# Completing a square for each off-diagonal term: the π electrons of the molecule OC=CO

The molecule C₂H₄O₂ (SMILES OC=CO, with its heavy atoms numbered from the left). Bond lengths in Å: C2–C3 1.32. We keep 6 electrons in 4 atom-centred combinations of RHF/6-31G orbitals, and freeze the other 26. They are 1 = p(O1), 2 = p(C2), 3 = p(C3), 4 = p(O4). Only the Coulomb integrals (pp|qq) are kept, and the mean field of the others is included in h. Off-diagonal elements of h that are smaller than 20 millihartree are dropped.

H = Σ h_pq E_pq + ½ Σ (pq|rs) (E_pq E_rs − δ_qr E_ps), where E_pq = a†_p↑ a_q↑ + a†_p↓ a_q↓. It is defined by these rounded integrals, in units of 5 millihartree, with h_pq = h_qp and (pq|rs) = (qp|rs) = (rs|pq). Any others are zero.
h11 = −425, h22 = −372, h33 = −372, h44 = −425, h12 = −25, h23 = −31, h34 = −25
(11|11) = 158, (11|22) = 67, (11|33) = 42, (11|44) = 28, (22|22) = 126, (22|33) = 67, (22|44) = 42, (33|33) = 126, (33|44) = 67, (44|44) = 158

Proved bounds are rounded outwards, the gaps between them come from the printed numbers, and a number after “at most” is rounded up. Means, estimates and other approximate numbers below are rounded one at a time, so a list of them can miss its exact total in the last digit, and one that shows as zero may just be small. The bounds and gains that are used to compare choices come from unrounded coefficients, so a proof with rounded ones can differ from them. Choices that are combined are tuned again together, so their gains do not simply add.

The aim is to bound the lowest energy E with three up and three down electrons from below, by using the Cauchy–Schwarz inequality to trade every term that moves electrons for terms that only count them.

## A trial state

H is small enough to diagonalize numerically, so we use the ground state and its energy to choose a short trial state, allowing up to nine configurations and 30 determinants in all. For an upper bound, mix these configurations, where |2↑↓2⟩ means a†_1↑ a†_1↓ a†_2↑ a†_3↓ a†_4↑ a†_4↓ acting on the vacuum, and so on:
φ1 = |2↑↓2⟩ − |2↓↑2⟩
φ2 = |2202⟩ + |2022⟩
φ3 = |2↑2↓⟩ − |2↓2↑⟩ + |↑2↓2⟩ − |↓2↑2⟩
φ4 = |22↑↓⟩ − |22↓↑⟩ + |↑↓22⟩ − |↓↑22⟩
φ5 = |↑22↓⟩ − |↓22↑⟩
φ6 = |2220⟩ + |0222⟩
The determinant |2↑↓2⟩ has the energy −2·425 − 372 − 372 − 2·425 + 158 + 158 + 2·67 + 2·42 + 4·28 + 67 + 2·42 + 2·67 = −1513. By the Slater–Condon rules, the lower triangle of ⟨φi|H + 1513|φj⟩ is
φ1: 0
φ2: −124, 118
φ3: 100, 0, 296
φ4: 0, −100, 124, 396
φ5: 0, 0, 100, 0, 318
φ6: 0, 0, 0, −100, 0, 578
Take ψ = 100 φ1 + 63 φ2 − 25 φ3 + 16 φ4 + 6 φ5 + 2 φ6. Then ⟨ψ|H + 1513|ψ⟩ = −1631122 and ⟨ψ|ψ⟩ = 31542, so E ≤ −1513 − 1631122/31542 ≤ −1564.71.

## The terms to pay for

Write a1 = a_1↑ and b1 = a_1↓, x1 = a1†a1 and y1 = b1†b1 for their occupations, x1′ = 1 − x1, and so on. Let D be the part of H that is diagonal in these occupations. The ground state can be taken even or odd under reversing all spins. Then a term and its mirror image have the same mean, so we add their coefficients, and we average over each determinant and its mirror image. Measured from −1513, D has the values
|2↑↓2⟩ 0, |2202⟩ 59, |2022⟩ 59, |2↑2↓⟩ 74, |↑2↓2⟩ 74, |22↑↓⟩ 99, |↑↓22⟩ 99, |↑22↓⟩ 159, |2220⟩ 289, |0222⟩ 289

The amplitude of a single hop can depend on the other occupations. Wherever the hop can act, we can rewrite it by using x + x′ = 1 and the fixed numbers of electrons: the x′ add up to 1 and the y′ add up to 1. We choose the form whose pieces will be cheapest, which usually means factors that are rarely 1 in ψ:
a2†a1: −50 becomes −50 y1′ − 50 y2′ − 50 y3′ − 50 y4′
a3†a2: −62 becomes −62 y1′ − 62 y2′ − 62 y3′ − 62 y4′
a4†a3: −50 becomes −50 y1′ − 50 y2′ − 50 y3′ − 50 y4′

The rest of H is then Σ t (X + X†), with these terms.

| term | X | t | 2t ⟨X⟩ in ψ |
| --- | --- | --- | --- |
| 1 | y1′a2†a1 | −50 | −0.10 |
| 2 | y2′a2†a1 | −50 | −3.20 |
| 3 | y3′a2†a1 | −50 | −7.93 |
| 4 | y4′a2†a1 | −50 | −0.48 |
| 5 | y1′a3†a2 | −62 | −1.57 |
| 6 | y2′a3†a2 | −62 | −24.77 |
| 7 | y3′a3†a2 | −62 | −24.77 |
| 8 | y4′a3†a2 | −62 | −1.57 |
| 9 | y1′a4†a3 | −50 | −0.48 |
| 10 | y2′a4†a3 | −50 | −7.93 |
| 11 | y3′a4†a3 | −50 | −3.20 |
| 12 | y4′a4†a3 | −50 | −0.10 |

## Choosing how to factor each term

If X = ±A†B, and α and β are positive with αβ ≥ t², then
α A†A + β B†B + t (X + X†) = (αA ± tB)†(αA ± tB)/α + (β − t²/α) B†B ≥ 0.
So the term can be traded for −α A†A − β B†B, which is diagonal. In a state where these two have the means p and q, the best ratio is α/β = q/p, and the trade costs 2|t| √(pq). We want the factoring with the smallest pq, among those with at most two fermion operators in each factor. To estimate p and q, use ψ, adding 0.001 to the probability of every determinant, without normalizing again, so that none is free.

Term 2, y2′a2†a1:
(b2†a2)†(b2†a1): ⟨x2y2′⟩ ≈ 0.34797 and ⟨x1y2′⟩ ≈ 0.46568, which costs about 40.25
−(a1†b2†)†(a2†b2†): ⟨x1′y2′⟩ ≈ 0.0091 and ⟨x2′y2′⟩ ≈ 0.1268, which costs about 3.40
(y2′)†(a2†a1): ⟨y2′⟩ ≈ 0.4748 and ⟨x1x2′⟩ ≈ 0.4748, which costs about 47.48
(a1†a2)†(y2′): ⟨x1′x2⟩ ≈ 0.0332 and ⟨y2′⟩ ≈ 0.4748, which costs about 12.56
Take −(a1†b2†)†(a2†b2†).

Term 3, y3′a2†a1:
(b3†a2)†(b3†a1): ⟨x2y3′⟩ ≈ 0.1568 and ⟨x1y3′⟩ ≈ 0.4540, which costs about 26.68
−(a1†b3†)†(a2†b3†): ⟨x1′y3′⟩ ≈ 0.02081 and ⟨x2′y3′⟩ ≈ 0.31804, which costs about 8.14
(y3′)†(a2†a1): ⟨y3′⟩ ≈ 0.4748 and ⟨x1x2′⟩ ≈ 0.4748, which costs about 47.48
(a1†a2)†(y3′): ⟨x1′x2⟩ ≈ 0.0332 and ⟨y3′⟩ ≈ 0.4748, which costs about 12.56
Take −(a1†b3†)†(a2†b3†).

Term 5, y1′a3†a2:
(b1†a3)†(b1†a2): ⟨x3y1′⟩ ≈ 0.0124 and ⟨x2y1′⟩ ≈ 0.0241, which costs about 2.14
−(a2†b1†)†(a3†b1†): ⟨x2′y1′⟩ ≈ 0.0091 and ⟨x3′y1′⟩ ≈ 0.0208, which costs about 1.71
(y1′)†(a3†a2): ⟨y1′⟩ ≈ 0.0332 and ⟨x2x3′⟩ ≈ 0.4748, which costs about 15.57
(a2†a3)†(y1′): ⟨x2′x3⟩ ≈ 0.4748 and ⟨y1′⟩ ≈ 0.0332, which costs about 15.57
Take −(a2†b1†)†(a3†b1†).

Term 6, y2′a3†a2:
(b2†a3)†(b2†a2): ⟨x3y2′⟩ ≈ 0.15676 and ⟨x2y2′⟩ ≈ 0.34797, which costs about 28.96
−(a2†b2†)†(a3†b2†): ⟨x2′y2′⟩ ≈ 0.1268 and ⟨x3′y2′⟩ ≈ 0.3180, which costs about 24.90
(y2′)†(a3†a2): ⟨y2′⟩ ≈ 0.4748 and ⟨x2x3′⟩ ≈ 0.4748, which costs about 58.88
(a2†a3)†(y2′): ⟨x2′x3⟩ ≈ 0.4748 and ⟨y2′⟩ ≈ 0.4748, which costs about 58.88
Take −(a2†b2†)†(a3†b2†).

Term 7, y3′a3†a2:
(b3†a3)†(b3†a2): ⟨x3y3′⟩ ≈ 0.34797 and ⟨x2y3′⟩ ≈ 0.15676, which costs about 28.96
−(a2†b3†)†(a3†b3†): ⟨x2′y3′⟩ ≈ 0.3180 and ⟨x3′y3′⟩ ≈ 0.1268, which costs about 24.90
(y3′)†(a3†a2): ⟨y3′⟩ ≈ 0.4748 and ⟨x2x3′⟩ ≈ 0.4748, which costs about 58.88
(a2†a3)†(y3′): ⟨x2′x3⟩ ≈ 0.4748 and ⟨y3′⟩ ≈ 0.4748, which costs about 58.88
Take −(a2†b3†)†(a3†b3†).

## Balancing the squares

Factor the other terms by the same rule. The bound will be the lowest value of what is left of D, so no determinant may be lowered too far. Each proof is tuned with a small margin for rounding and a slight preference for small α and β, which can lower its bound a little. With the ratios that suit ψ, |2202⟩ would be left at about −52.6. Shifting the ratios numerically, to make the lowest value as high as possible, gives these.

| term | t | X | α A†A | β B†B | slack in ψ |
| --- | --- | --- | --- | --- | --- |
| 1 | −50 | −(a1†b1†)†(a2†b1†) | 339 x1′y1′ | 7.38 x2′y1′ | 0.00 |
| 2 | −50 | −(a1†b2†)†(a2†b2†) | 196 x1′y2′ | 12.76 x2′y2′ | 0.00 |
| 3 | −50 | −(a1†b3†)†(a2†b3†) | 199 x1′y3′ | 12.57 x2′y3′ | 0.00 |
| 4 | −50 | −(a1†b4†)†(a2†b4†) | 210 x1′y4′ | 11.91 x2′y4′ | 0.00 |
| 5 | −62 | −(a2†b1†)†(a3†b1†) | 96.6 x2′y1′ | 39.8 x3′y1′ | 0.00 |
| 6 | −62 | −(a2†b2†)†(a3†b2†) | 97.9 x2′y2′ | 39.27 x3′y2′ | 0.00 |
| 7 | −62 | −(a2†b3†)†(a3†b3†) | 39.27 x2′y3′ | 97.9 x3′y3′ | 0.00 |
| 8 | −62 | −(a2†b4†)†(a3†b4†) | 39.8 x2′y4′ | 96.6 x3′y4′ | 0.00 |
| 9 | −50 | −(a3†b1†)†(a4†b1†) | 11.91 x3′y1′ | 210 x4′y1′ | 0.00 |
| 10 | −50 | −(a3†b2†)†(a4†b2†) | 12.57 x3′y2′ | 199 x4′y2′ | 0.00 |
| 11 | −50 | −(a3†b3†)†(a4†b3†) | 12.76 x3′y3′ | 196 x4′y3′ | 0.00 |
| 12 | −50 | −(a3†b4†)†(a4†b4†) | 7.38 x3′y4′ | 339 x4′y4′ | 0.00 |

What is left of D is
|2↑↓2⟩ −51.84, |2202⟩ −51.66, |2022⟩ −51.66, |2↑2↓⟩ −51.355, |↑2↓2⟩ −51.355, |22↑↓⟩ −50.99, |↑↓22⟩ −50.99, |↑22↓⟩ −51, |2220⟩ −50, |0222⟩ −50
Its lowest value gives E ≥ −1513 − 51.84 = −1564.84. That is at most 0.13 below the upper bound. The slacks in the table account for 0.00, and determinants that are left above the lowest for 0.11. Rounding accounts for the remaining 0.02.

We also scan for better squares, and try two candidates, but none raises the bound by as much as 0.01 (computed, not proved).

## Result

So −1564.84 ≤ E ≤ −1564.71 is proved for this Hamiltonian. The window is 0.13 wide (about 0.65 millihartree), against the 51.71 by which the upper bound lies below the lowest determinant. Diagonalizing in floating point gives E ≈ −1564.72, which isn't part of the proof.

# The same method for one C–N π bond and one lone pair of aminoacetonitrile with its N1–H6 bond stretched to 1.20 Å

Aminoacetonitrile (C₂H₄N₂, SMILES NCC#N, with its heavy atoms numbered from the left), with its N1–H6 bond stretched from 1.01 to 1.20 Å. Bond lengths in Å: C3–N4 1.14. We keep 4 electrons in 3 localized RHF/6-31G orbitals, and freeze the other 26. Filled in the mean field: 1 = sp(N4), 2 = π(C3–N4). Empty: 3 = π*(C3–N4).

H = Σ h_pq E_pq + ½ Σ (pq|rs) (E_pq E_rs − δ_qr E_ps), where E_pq = a†_p↑ a_q↑ + a†_p↓ a_q↓. It is defined by these rounded integrals, in units of 5 millihartree, with h_pq = h_qp and (pq|rs) = (qp|rs) = (rs|pq). Any others are zero.
h11 = −460, h22 = −388, h33 = −308, h23 = 66
(11|11) = 153, (11|22) = 96, (11|33) = 100, (22|22) = 104, (22|33) = 106, (33|33) = 112
(12|12) = 8, (13|13) = 11, (23|23) = 32
(11|23) = −34, (22|23) = −7, (33|23) = −4
(12|13) = −9

The aim is to bound the lowest energy E with two up and two down electrons from below, by using the Cauchy–Schwarz inequality to trade every term that moves electrons for terms that only count them.

## A trial state

H is small enough to diagonalize numerically, so we use the ground state and its energy to choose a short trial state, allowing up to nine configurations and 30 determinants in all. For an upper bound, mix these configurations, where |220⟩ means a†_1↑ a†_1↓ a†_2↑ a†_2↓ acting on the vacuum, and so on:
φ1 = |220⟩
φ2 = |202⟩
φ3 = |022⟩
The determinant |220⟩ has the energy −2·460 − 2·388 + 153 + 104 + 4·96 − 2·8 = −1071. By the Slater–Condon rules, the lower triangle of ⟨φi|H + 1071|φj⟩ is
φ1: 0
φ2: 32, 178
φ3: 11, 8, 255
Take ψ = 50 φ1 − 9 φ2 − 2 φ3. Then ⟨ψ|H + 1071|ψ⟩ = −15274 and ⟨ψ|ψ⟩ = 2585, so E ≤ −1071 − 15274/2585 ≤ −1076.90.

## The terms to pay for

The ground state can be taken even or odd under reversing all spins. Then a term and its mirror image have the same mean, so we add their coefficients, and we average over each determinant and its mirror image. Measured from −1071, D has the values
|220⟩ 0, |2↑↓⟩ 87, |↑2↓⟩ 95, |202⟩ 178, |↑↓2⟩ 184, |022⟩ 255

The amplitude of a single hop can depend on the other occupations. Wherever the hop can act, we can rewrite it by using x + x′ = 1 and the fixed numbers of electrons: the x′ add up to 1 and the y′ add up to 1. We choose the form whose pieces will be cheapest, which usually means factors that are rarely 1 in ψ:
a3†a2: 132 − 50 x1 − 68 y1 − 14 y2 − 8 y3 becomes 60 y1′ + 6 y2′

The rest of H is then Σ t (X + X†), with these terms.

| term | X | t | 2t ⟨X⟩ in ψ |
| --- | --- | --- | --- |
| 1 | a1†b2†b1a2 | 8 | 0.00 |
| 2 | a1†b3†b1a2 | −18 | 0.00 |
| 3 | a1†b3†b1a3 | 11 | 0.00 |
| 4 | a2†b2†b1a1 | 8 | 0.11 |
| 5 | a2†b3†b1a1 | −18 | 0.00 |
| 6 | a2†b3†b2a3 | 32 | 0.00 |
| 7 | a3†b3†b1a1 | 11 | −0.85 |
| 8 | a3†b3†b2a2 | 32 | −11.14 |
| 9 | y1′a3†a2 | 60 | 0.00 |
| 10 | y2′a3†a2 | 6 | 0.00 |

## Choosing how to factor each term

Term 5, a2†b3†b1a1:
(b3a2)†(b1a1): ⟨x2y3⟩ ≈ 0.005547 and ⟨x1y1⟩ ≈ 1.002453, which costs about 2.68
−(b1†a2)†(b3†a1): ⟨x2y1′⟩ ≈ 0.00355 and ⟨x1y3′⟩ ≈ 0.96912, which costs about 2.11
(a1†a2)†(b3†b1): ⟨x1′x2⟩ ≈ 0.00455 and ⟨y1y3′⟩ ≈ 0.97012, which costs about 2.39
(b1†b3)†(a2†a1): ⟨y1′y3⟩ ≈ 0.0045 and ⟨x1x2′⟩ ≈ 0.0343, which costs about 0.45
−(a1†b3)†(a2†b1): ⟨x1′y3⟩ ≈ 0.0035 and ⟨x2′y1⟩ ≈ 0.0333, which costs about 0.39
(a1†b1†)†(a2†b3†): ⟨x1′y1′⟩ ≈ 0.003 and ⟨x2′y3′⟩ ≈ 0.001, which costs about 0.06
Take (a1†b1†)†(a2†b3†).

Term 7, a3†b3†b1a1:
(b3a3)†(b1a1): ⟨x3y3⟩ ≈ 0.0369 and ⟨x1y1⟩ ≈ 1.0025, which costs about 4.23
−(b1†a3)†(b3†a1): ⟨x3y1′⟩ ≈ 0.00355 and ⟨x1y3′⟩ ≈ 0.96912, which costs about 1.29
(a1†a3)†(b3†b1): ⟨x1′x3⟩ ≈ 0.00455 and ⟨y1y3′⟩ ≈ 0.97012, which costs about 1.46
(b1†b3)†(a3†a1): ⟨y1′y3⟩ ≈ 0.00455 and ⟨x1x3′⟩ ≈ 0.97012, which costs about 1.46
−(a1†b3)†(a3†b1): ⟨x1′y3⟩ ≈ 0.00355 and ⟨x3′y1⟩ ≈ 0.96912, which costs about 1.29
(a1†b1†)†(a3†b3†): ⟨x1′y1′⟩ ≈ 0.00255 and ⟨x3′y3′⟩ ≈ 0.96812, which costs about 1.09
Take (a1†b1†)†(a3†b3†).

Term 8, a3†b3†b2a2:
(b3a3)†(b2a2): ⟨x3y3⟩ ≈ 0.03688 and ⟨x2y2⟩ ≈ 0.97267, which costs about 12.12
−(b2†a3)†(b3†a2): ⟨x3y2′⟩ ≈ 0.0333 and ⟨x2y3′⟩ ≈ 0.9691, which costs about 11.50
(a2†a3)†(b3†b2): ⟨x2′x3⟩ ≈ 0.03433 and ⟨y2y3′⟩ ≈ 0.97012, which costs about 11.68
(b2†b3)†(a3†a2): ⟨y2′y3⟩ ≈ 0.03433 and ⟨x2x3′⟩ ≈ 0.97012, which costs about 11.68
−(a2†b3)†(a3†b2): ⟨x2′y3⟩ ≈ 0.0333 and ⟨x3′y2⟩ ≈ 0.9691, which costs about 11.50
(a2†b2†)†(a3†b3†): ⟨x2′y2′⟩ ≈ 0.0323 and ⟨x3′y3′⟩ ≈ 0.9681, which costs about 11.32
Take (a2†b2†)†(a3†b3†).

Term 9, y1′a3†a2:
(b1†a3)†(b1†a2): ⟨x3y1′⟩ ≈ 0.00355 and ⟨x2y1′⟩ ≈ 0.00355, which costs about 0.43
−(a2†b1†)†(a3†b1†): ⟨x2′y1′⟩ ≈ 0.001 and ⟨x3′y1′⟩ ≈ 0.001, which costs about 0.12
(y1′)†(a3†a2): ⟨y1′⟩ ≈ 0.00455 and ⟨x2x3′⟩ ≈ 0.97012, which costs about 7.97
(a2†a3)†(y1′): ⟨x2′x3⟩ ≈ 0.03433 and ⟨y1′⟩ ≈ 0.00455, which costs about 1.50
Take −(a2†b1†)†(a3†b1†).

Term 10, y2′a3†a2:
(b2†a3)†(b2†a2): ⟨x3y2′⟩ ≈ 0.033 and ⟨x2y2′⟩ ≈ 0.002, which costs about 0.10
−(a2†b2†)†(a3†b2†): ⟨x2′y2′⟩ ≈ 0.032 and ⟨x3′y2′⟩ ≈ 0.001, which costs about 0.07
(y2′)†(a3†a2): ⟨y2′⟩ ≈ 0.0343 and ⟨x2x3′⟩ ≈ 0.9701, which costs about 2.19
(a2†a3)†(y2′): ⟨x2′x3⟩ ≈ 0.034 and ⟨y2′⟩ ≈ 0.034, which costs about 0.41
Take −(a2†b2†)†(a3†b2†).

## Balancing the squares

Factor the other terms by the same rule. With the ratios that suit ψ, |220⟩ would be left at about −6.4. Shifting the ratios numerically, to make the lowest value as high as possible, gives these.

| term | t | X | α A†A | β B†B | slack in ψ |
| --- | --- | --- | --- | --- | --- |
| 1 | 8 | (a2†b1†)†(a1†b2†) | 8 x2′y1′ | 8 x1′y2′ | 0.00 |
| 2 | −18 | (a2†b1†)†(a1†b3†) | 18 x2′y1′ | 18 x1′y3′ | 0.00 |
| 3 | 11 | (a3†b1†)†(a1†b3†) | 11 x3′y1′ | 11 x1′y3′ | 0.00 |
| 4 | 8 | (a1†b1†)†(a2†b2†) | 29 x1′y1′ | 2.21 x2′y2′ | 0.23 |
| 5 | −18 | (a1†b1†)†(a2†b3†) | 5.89 x1′y1′ | 55.1 x2′y3′ | 0.01 |
| 6 | 32 | (a3†b2†)†(a2†b3†) | 32 x3′y2′ | 32 x2′y3′ | 0.00 |
| 7 | 11 | (a1†b1†)†(a3†b3†) | 225 x1′y1′ | 0.54 x3′y3′ | 0.02 |
| 8 | 32 | (a2†b2†)†(a3†b3†) | 180 x2′y2′ | 5.69 x3′y3′ | 0.00 |
| 9 | 60 | −(a2†b1†)†(a3†b1†) | 60 x2′y1′ | 60 x3′y1′ | 0.00 |
| 10 | 6 | −(a2†b2†)†(a3†b2†) | 0.55 x2′y2′ | 66 x3′y2′ | 0.02 |

What is left of D is
|220⟩ −6.23, |2↑↓⟩ −5.55, |↑2↓⟩ 45, |202⟩ −4.76, |↑↓2⟩ 137, |022⟩ −4.89
Its lowest value gives E ≥ −1071 − 6.23 = −1077.23. That is at most 0.33 below the upper bound. The slacks in the table account for 0.28, and determinants that are left above the lowest for 0.05.

## Looking for better squares

No ratios can do much better with these squares, because they can't rule out a mixture of determinants with about these probabilities, each including its mirror image, in which the terms lower the energy by as much as the squares allow:
|220⟩ 0.967, |2↑↓⟩ 0.00048, |202⟩ 0.030, |022⟩ 0.0023
These are rounded, and any under 0.000001 are left out, so they may not add up to exactly 1.

A new square can help only if it rules that mixture out.
- Another factoring can help only if its pq is smaller for the mixture.
- Putting 1 = a†a + aa† between A† and B, for any spin orbital, gives factors with one more fermion operator, which lower fewer determinants.
- A square of two products lets its term lower the energy, whatever its sign in ψ. If the term doesn't really lower the energy, add a third product that cancels the other two on ψ. Its cross terms change other terms' coefficients.

For each term, we scan all the other factorings, and all the ways to insert 1 just once in its present factoring, to find which cost least for the mixture. We also scan the terms' factors for a third product that cancels well. The candidates are the most promising few of each kind, judged by their costs and by the terms' signs in ψ.

With the best unrounded ratios, the squares so far give about −1077.18. Here are the candidates that the scan picks, with costs from the unrounded probabilities, and each with the rise from that when all the ratios are balanced again (computed, not proved).
1. Factor some of term 1 as −(b1†a1)†(b2†a2). Its cost for the mixture goes from 0.00 to 0.00. Rise: 0.00.
2. Factor some of term 3 as −(b1†a1)†(b3†a3). Its cost for the mixture goes from 0.00 to 0.00. Rise: 0.00.
3. Square a1†b1† + a2†b2† + 0.22 a3†b3† for term 4. That term's full cost for the mixture is 0.13, and it contributes 0.11 in ψ. Rise: 0.23.
4. Square a1†b1† − a2†b3† − 0.22 a2†b2† for term 5. That term's full cost for the mixture is 0.03, and it contributes 0.00 in ψ. Rise: 0.00.
We add them in turn, largest rise first, and keep up to four that each gain more than 0.03 plus 6% of the gap to the upper bound, both alone and on top of those already kept. If together they close less than 15% of that gap, we keep none.
Take candidate 3, for a bound of about −1076.95.

We scan again, and try three candidates, but none raises the bound by as much as 0.01 (computed, not proved).

## The improved proof

With |A|² = A†A, subtract
43.5|a1†b1† + a2†b2† + 0.22 a3†b3†|², which takes 43.5 x1′y1′ + 43.5 x2′y2′ + 2.1054 x3′y3′ from D
That leaves t = −35.5 for term 4, t = 1.43 for term 7 and t = 22.43 for term 8.

| term | t | X | α A†A | β B†B | slack in ψ |
| --- | --- | --- | --- | --- | --- |
| 1 | 8 | (a2†b1†)†(a1†b2†) | 8 x2′y1′ | 8 x1′y2′ | 0.00 |
| 2 | −18 | (a2†b1†)†(a1†b3†) | 18 x2′y1′ | 18 x1′y3′ | 0.00 |
| 3 | 11 | (a3†b1†)†(a1†b3†) | 11 x3′y1′ | 11 x1′y3′ | 0.00 |
| 4 | −35.5 | (a1†b1†)†(a2†b2†) | 169 x1′y1′ | 7.46 x2′y2′ | 0.00 |
| 5 | −18 | (a1†b1†)†(a2†b3†) | 6.93 x1′y1′ | 46.8 x2′y3′ | 0.01 |
| 6 | 32 | (a3†b2†)†(a2†b3†) | 32 x3′y2′ | 32 x2′y3′ | 0.00 |
| 7 | 1.43 | (a1†b1†)†(a3†b3†) | 40 x1′y1′ | 0.06 x3′y3′ | 0.01 |
| 8 | 22.43 | (a2†b2†)†(a3†b3†) | 132 x2′y2′ | 3.82 x3′y3′ | 0.02 |
| 9 | 60 | −(a2†b1†)†(a3†b1†) | 60 x2′y1′ | 60 x3′y1′ | 0.00 |
| 10 | 6 | −(a2†b2†)†(a3†b2†) | 0.49 x2′y2′ | 74 x3′y2′ | 0.02 |

What is left of D is
|220⟩ −5.9854, |2↑↓⟩ −5.4, |↑2↓⟩ 45, |202⟩ −5.45, |↑↓2⟩ 137, |022⟩ −4.43
Its lowest value gives E ≥ −1071 − 5.9854 = −1076.9854. That is at most 0.09 below the upper bound. The slacks in the table account for 0.06, the squares of three products for 0.00, and determinants that are left above the lowest for 0.02. Rounding accounts for the remaining 0.01.

## Result

So, rounding outwards, −1076.99 ≤ E ≤ −1076.90 is proved for this Hamiltonian. The window is 0.09 wide (about 0.45 millihartree), against the 5.9 by which the upper bound lies below the lowest determinant. Diagonalizing in floating point gives E ≈ −1076.93, which isn't part of the proof.

# The same method for one C–H σ bond and one lone pair of chlorocarbene with its C–H bond stretched to 2.00 Å

Chlorocarbene (CHCl, SMILES [CH]Cl), with its C–H bond stretched from 1.11 to 2.00 Å. We keep 4 electrons in 3 atom-centred combinations of RHF/cc-pVDZ orbitals, and freeze the other 20. They are 1 = s(C), 2 = p(C→H), 3 = s(H). Only the Coulomb integrals (pp|qq) and the larger exchange integrals (pq|pq) are kept, and the mean field of the others is included in h.

H = Σ h_pq E_pq + ½ Σ (pq|rs) (E_pq E_rs − δ_qr E_ps), where E_pq = a†_p↑ a_q↑ + a†_p↓ a_q↓. It is defined by these rounded integrals, in units of 10 millihartree, with h_pq = h_qp and (pq|rs) = (qp|rs) = (rs|pq). Any others are zero.
h11 = −199, h22 = −173, h33 = −127, h12 = −6, h13 = −6, h23 = −11
(11|11) = 65, (11|22) = 54, (11|33) = 25, (22|22) = 61, (22|33) = 30, (33|33) = 63
(12|12) = 9

The aim is to bound the lowest energy E with two up and two down electrons from below, by using the Cauchy–Schwarz inequality to trade every term that moves electrons for terms that only count them.

## A trial state

H is small enough to diagonalize numerically, so we use the ground state and its energy to choose a short trial state, allowing up to nine configurations and 30 determinants in all. For an upper bound, mix these configurations, where |2↑↓⟩ means a†_1↑ a†_1↓ a†_2↑ a†_3↓ acting on the vacuum, and so on:
φ1 = |2↑↓⟩ − |2↓↑⟩
φ2 = |202⟩
φ3 = |220⟩
φ4 = |↑2↓⟩ − |↓2↑⟩
φ5 = |022⟩
φ6 = |↑↓2⟩ − |↓↑2⟩
The determinant |2↑↓⟩ has the energy −2·199 − 173 − 127 + 65 + 2·54 + 2·25 + 30 − 9 = −454. By the Slater–Condon rules, the lower triangle of ⟨φi|H + 454|φj⟩ is
φ1: 0
φ2: −22, 30
φ3: −22, 0, 34
φ4: 12, 0, −12, 54
φ5: 0, 9, 0, −12, 98
φ6: 12, −12, 0, 22, −12, 128
Take ψ = 50 φ1 + 27 φ2 + 23 φ3 − 4 φ4 − 3 φ5 − φ6. Then ⟨ψ|H + 454|ψ⟩ = −73056 and ⟨ψ|ψ⟩ = 6301, so E ≤ −454 − 73056/6301 ≤ −465.59.

## The terms to pay for

The ground state can be taken even or odd under reversing all spins. Then a term and its mirror image have the same mean, so we add their coefficients, and we average over each determinant and its mirror image. Measured from −454, D has the values
|2↑↓⟩ 0, |↑2↓⟩ 27, |202⟩ 30, |220⟩ 34, |↑↓2⟩ 55, |022⟩ 98

The amplitude of a single hop can depend on the other occupations. Wherever the hop can act, we can rewrite it by using x + x′ = 1 and the fixed numbers of electrons: the x′ add up to 1 and the y′ add up to 1. We choose the form whose pieces will be cheapest, which usually means factors that are rarely 1 in ψ:
a2†a1: −12 becomes −12 y1′ − 12 y2′ − 12 y3′
a3†a1: −12 becomes −12 y1′ − 12 y2′ − 12 y3′
a3†a2: −22 becomes −22 y1′ − 22 y2′ − 22 y3′

The rest of H is then Σ t (X + X†), with these terms.

| term | X | t | 2t ⟨X⟩ in ψ |
| --- | --- | --- | --- |
| 1 | a1†b2†b1a2 | 9 | 0.00 |
| 2 | a2†b2†b1a1 | 9 | −0.23 |
| 3 | y1′a2†a1 | −12 | −0.01 |
| 4 | y2′a2†a1 | −12 | 0.10 |
| 5 | y3′a2†a1 | −12 | −0.76 |
| 6 | y1′a3†a1 | −12 | −0.05 |
| 7 | y2′a3†a1 | −12 | −0.19 |
| 8 | y3′a3†a1 | −12 | 0.35 |
| 9 | y1′a3†a2 | −22 | 0.03 |
| 10 | y2′a3†a2 | −22 | −9.43 |
| 11 | y3′a3†a2 | −22 | −8.03 |

## Choosing how to factor each term

Term 2, a2†b2†b1a1:
(b2a2)†(b1a1): ⟨x2y2⟩ ≈ 0.09446 and ⟨x1y1⟩ ≈ 0.99718, which costs about 5.52
−(b1†a2)†(b2†a1): ⟨x2y1′⟩ ≈ 0.006 and ⟨x1y2′⟩ ≈ 0.514, which costs about 1.00
(a1†a2)†(b2†b1): ⟨x1′x2⟩ ≈ 0.0071 and ⟨y1y2′⟩ ≈ 0.5156, which costs about 1.09
(b1†b2)†(a2†a1): ⟨y1′y2⟩ ≈ 0.0071 and ⟨x1x2′⟩ ≈ 0.5156, which costs about 1.09
−(a1†b2)†(a2†b1): ⟨x1′y2⟩ ≈ 0.006 and ⟨x2′y1⟩ ≈ 0.514, which costs about 1.00
(a1†b1†)†(a2†b2†): ⟨x1′y1′⟩ ≈ 0.0024 and ⟨x2′y2′⟩ ≈ 0.1167, which costs about 0.30
Take (a1†b1†)†(a2†b2†).

Term 5, y3′a2†a1:
(b3†a2)†(b3†a1): ⟨x2y3′⟩ ≈ 0.0885 and ⟨x1y3′⟩ ≈ 0.4827, which costs about 4.96
−(a1†b3†)†(a2†b3†): ⟨x1′y3′⟩ ≈ 0.0035 and ⟨x2′y3′⟩ ≈ 0.3978, which costs about 0.90
(y3′)†(a2†a1): ⟨y3′⟩ ≈ 0.486 and ⟨x1x2′⟩ ≈ 0.516, which costs about 12.02
(a1†a2)†(y3′): ⟨x1′x2⟩ ≈ 0.0071 and ⟨y3′⟩ ≈ 0.4863, which costs about 1.41
Take −(a1†b3†)†(a2†b3†).

Term 8, y3′a3†a1:
(b3†a3)†(b3†a1): ⟨x3y3′⟩ ≈ 0.401 and ⟨x1y3′⟩ ≈ 0.483, which costs about 10.56
−(a1†b3†)†(a3†b3†): ⟨x1′y3′⟩ ≈ 0.00354 and ⟨x3′y3′⟩ ≈ 0.08495, which costs about 0.42
(y3′)†(a3†a1): ⟨y3′⟩ ≈ 0.4863 and ⟨x1x3′⟩ ≈ 0.4863, which costs about 11.67
(a1†a3)†(y3′): ⟨x1′x3⟩ ≈ 0.0071 and ⟨y3′⟩ ≈ 0.4863, which costs about 1.41
Take −(a1†b3†)†(a3†b3†).

Term 10, y2′a3†a2:
(b2†a3)†(b2†a2): ⟨x3y2′⟩ ≈ 0.1179 and ⟨x2y2′⟩ ≈ 0.3989, which costs about 9.54
−(a2†b2†)†(a3†b2†): ⟨x2′y2′⟩ ≈ 0.1167 and ⟨x3′y2′⟩ ≈ 0.3978, which costs about 9.48
(y2′)†(a3†a2): ⟨y2′⟩ ≈ 0.516 and ⟨x2x3′⟩ ≈ 0.486, which costs about 22.03
(a2†a3)†(y2′): ⟨x2′x3⟩ ≈ 0.5156 and ⟨y2′⟩ ≈ 0.5156, which costs about 22.69
Take −(a2†b2†)†(a3†b2†).

Term 11, y3′a3†a2:
(b3†a3)†(b3†a2): ⟨x3y3′⟩ ≈ 0.4013 and ⟨x2y3′⟩ ≈ 0.0885, which costs about 8.29
−(a2†b3†)†(a3†b3†): ⟨x2′y3′⟩ ≈ 0.398 and ⟨x3′y3′⟩ ≈ 0.085, which costs about 8.09
(y3′)†(a3†a2): ⟨y3′⟩ ≈ 0.4863 and ⟨x2x3′⟩ ≈ 0.4863, which costs about 21.40
(a2†a3)†(y3′): ⟨x2′x3⟩ ≈ 0.516 and ⟨y3′⟩ ≈ 0.486, which costs about 22.03
Take −(a2†b3†)†(a3†b3†).

## Balancing the squares

Factor the other terms by the same rule. With the ratios that suit ψ, |↑↓2⟩ would be left at about −153.3. Shifting the ratios numerically, to make the lowest value as high as possible, gives these.

| term | t | X | α A†A | β B†B | slack in ψ |
| --- | --- | --- | --- | --- | --- |
| 1 | 9 | (a2†b1†)†(a1†b2†) | 9 x2′y1′ | 9 x1′y2′ | 0.01 |
| 2 | 9 | (a1†b1†)†(a2†b2†) | 51.5 x1′y1′ | 1.58 x2′y2′ | 0.02 |
| 3 | −12 | −(a1†b1†)†(a2†b1†) | 26.2 x1′y1′ | 5.5 x2′y1′ | 0.03 |
| 4 | −12 | −(a1†b2†)†(a2†b2†) | 31.4 x1′y2′ | 4.59 x2′y2′ | 0.64 |
| 5 | −12 | −(a1†b3†)†(a2†b3†) | 41.5 x1′y3′ | 3.47 x2′y3′ | 0.72 |
| 6 | −12 | −(a1†b1†)†(a3†b1†) | 34.9 x1′y1′ | 4.13 x3′y1′ | 0.01 |
| 7 | −12 | −(a1†b2†)†(a3†b2†) | 55.4 x1′y2′ | 2.6 x3′y2′ | 0.85 |
| 8 | −12 | −(a1†b3†)†(a3†b3†) | 21.6 x1′y3′ | 6.67 x3′y3′ | 0.97 |
| 9 | −22 | −(a2†b1†)†(a3†b1†) | 29.3 x2′y1′ | 16.52 x3′y1′ | 0.07 |
| 10 | −22 | −(a2†b2†)†(a3†b2†) | 38.7 x2′y2′ | 12.51 x3′y2′ | 0.01 |
| 11 | −22 | −(a2†b3†)†(a3†b3†) | 11.47 x2′y3′ | 42.2 x3′y3′ | 0.06 |

What is left of D is
|2↑↓⟩ −15.025, |↑2↓⟩ −14.875, |202⟩ −14.87, |220⟩ −14.87, |↑↓2⟩ −14.8, |022⟩ −14.6
Its lowest value gives E ≥ −454 − 15.025 = −469.025. That is at most 3.44 below the upper bound. The slacks in the table account for 3.39, and determinants that are left above the lowest for 0.03. Rounding accounts for the remaining 0.02.

## Looking for better squares

No ratios can do much better with these squares, because they can't rule out a mixture of determinants with about these probabilities, each including its mirror image, in which the terms lower the energy by as much as the squares allow:
|2↑↓⟩ 0.699, |↑2↓⟩ 0.058, |202⟩ 0.112, |220⟩ 0.094, |↑↓2⟩ 0.033, |022⟩ 0.0034
These are rounded, and any under 0.000001 are left out, so they may not add up to exactly 1.

With the best unrounded ratios, the squares so far give about −468.97. Here are the candidates that the scan picks, with costs from the unrounded probabilities, and each with the rise from that when all the ratios are balanced again (computed, not proved).
1. Square a1†b2† + a2†b2† + 0.56 a3†b2† for term 4. That term's full cost for the mixture is 1.03, and it contributes 0.10 in ψ. Rise: 1.44.
2. Factor some of term 6 as (b1†a3)†(b1†a1). Its cost for the mixture goes from 0.24 to 0.72. Rise: 0.00.
3. Square a1†b3† + a3†b3† + 0.54 a2†b3† for term 8. That term's full cost for the mixture is 1.26, and it contributes 0.35 in ψ. Rise: 1.76.
4. Factor some of term 9 as (b1†a3)†(b1†a2). Its cost for the mixture goes from 0.96 to 1.11. Rise: 0.00.
5. Square a2†b1† + a3†b1† + 1.7 a1†b1† for term 9. That term's full cost for the mixture is 0.96, and it contributes 0.03 in ψ. Rise: 0.26.
Take candidates 1 and 3, for a bound of about −465.83.

What can't be ruled out now is a mixture of determinants with about these probabilities, each including its mirror image, in which the terms lower the energy by as much as the squares allow:
|2↑↓⟩ 0.786, |↑2↓⟩ 0.012, |202⟩ 0.111, |220⟩ 0.083, |↑↓2⟩ 0.0057, |022⟩ 0.0017
These are rounded, and any under 0.000001 are left out, so they may not add up to exactly 1.

With the best unrounded ratios, the squares so far give about −465.83. Here are the candidates that the scan picks, with costs from the unrounded probabilities, and each with the rise from that when all the ratios are balanced again (computed, not proved).
1. Square a1†b3† + a2†b3† + 2 a3†b3† for term 5. That term's full cost for the mixture is 1.18, and it contributes −0.76 in ψ. Rise: 0.01.
2. Factor some of term 6 as (b1†a3)†(b1†a1). Its cost for the mixture goes from 0.08 to 0.15. Rise: 0.00.
3. Square a1†b2† + a3†b2† + 1.8 a2†b2† for term 7. That term's full cost for the mixture is 0.80, and it contributes −0.19 in ψ. Rise: 0.01.
4. Factor some of term 9 as (b1†a3)†(b1†a2). Its cost for the mixture goes from 0.18 to 0.26. Rise: 0.00.
5. Square a2†b1† + a3†b1† + 1.7 a1†b1† for term 9. That term's full cost for the mixture is 0.18, and it contributes 0.03 in ψ. Rise: 0.08.
Take candidate 5, for a bound of about −465.75.

We allow only two rounds, so we stop here.

## The improved proof

With |A|² = A†A, subtract
12|a1†b3† + a3†b3† + 0.54 a2†b3†|², which takes 12 x1′y3′ + 12 x3′y3′ + 3.4992 x2′y3′ from D
12|a1†b2† + a2†b2† + 0.56 a3†b2†|², which takes 12 x1′y2′ + 12 x2′y2′ + 3.7632 x3′y2′ from D
7.1|a2†b1† + a3†b1† + 1.7 a1†b1†|², which takes 7.1 x2′y1′ + 7.1 x3′y1′ + 20.519 x1′y1′ from D
That leaves t = 0.07 for term 3, t = 0 for term 4, t = −5.52 for term 5, t = 0.07 for term 6, t = −5.28 for term 7, t = 0 for term 8, t = −14.9 for term 9, t = −15.28 for term 10 and t = −15.52 for term 11.

| term | t | X | α A†A | β B†B | slack in ψ |
| --- | --- | --- | --- | --- | --- |
| 1 | 9 | (a2†b1†)†(a1†b2†) | 9 x2′y1′ | 9 x1′y2′ | 0.01 |
| 2 | 9 | (a1†b1†)†(a2†b2†) | 88.7 x1′y1′ | 0.92 x2′y2′ | 0.00 |
| 3 | 0.07 | −(a1†b1†)†(a2†b1†) | 0.09 x1′y1′ | 0.06 x2′y1′ | 0.00 |
| 5 | −5.52 | −(a1†b3†)†(a2†b3†) | 48 x1′y3′ | 0.64 x2′y3′ | 0.03 |
| 6 | 0.07 | −(a1†b1†)†(a3†b1†) | 0.14 x1′y1′ | 0.04 x3′y1′ | 0.00 |
| 7 | −5.28 | −(a1†b2†)†(a3†b2†) | 72 x1′y2′ | 0.39 x3′y2′ | 0.08 |
| 9 | −14.9 | −(a2†b1†)†(a3†b1†) | 23.2 x2′y1′ | 9.57 x3′y1′ | 0.05 |
| 10 | −15.28 | −(a2†b2†)†(a3†b2†) | 28.7 x2′y2′ | 8.14 x3′y2′ | 0.00 |
| 11 | −15.52 | −(a2†b3†)†(a3†b3†) | 7.17 x2′y3′ | 33.6 x3′y3′ | 0.00 |

What is left of D is
|2↑↓⟩ −11.8012, |↑2↓⟩ −11.355, |202⟩ −11.62, |220⟩ −11.6, |↑↓2⟩ −11.18, |022⟩ −11.449
Its lowest value gives E ≥ −454 − 11.8012 = −465.8012. That is at most 0.22 below the upper bound. The slacks in the table account for 0.17, the squares of three products for 0.00, and determinants that are left above the lowest for 0.04. Rounding accounts for the remaining 0.01.

## Result

So, rounding outwards, −465.81 ≤ E ≤ −465.59 is proved for this Hamiltonian. The window is 0.22 wide (about 2.2 millihartree), against the 11.59 by which the upper bound lies below the lowest determinant. Diagonalizing in floating point gives E ≈ −465.60, which isn't part of the proof.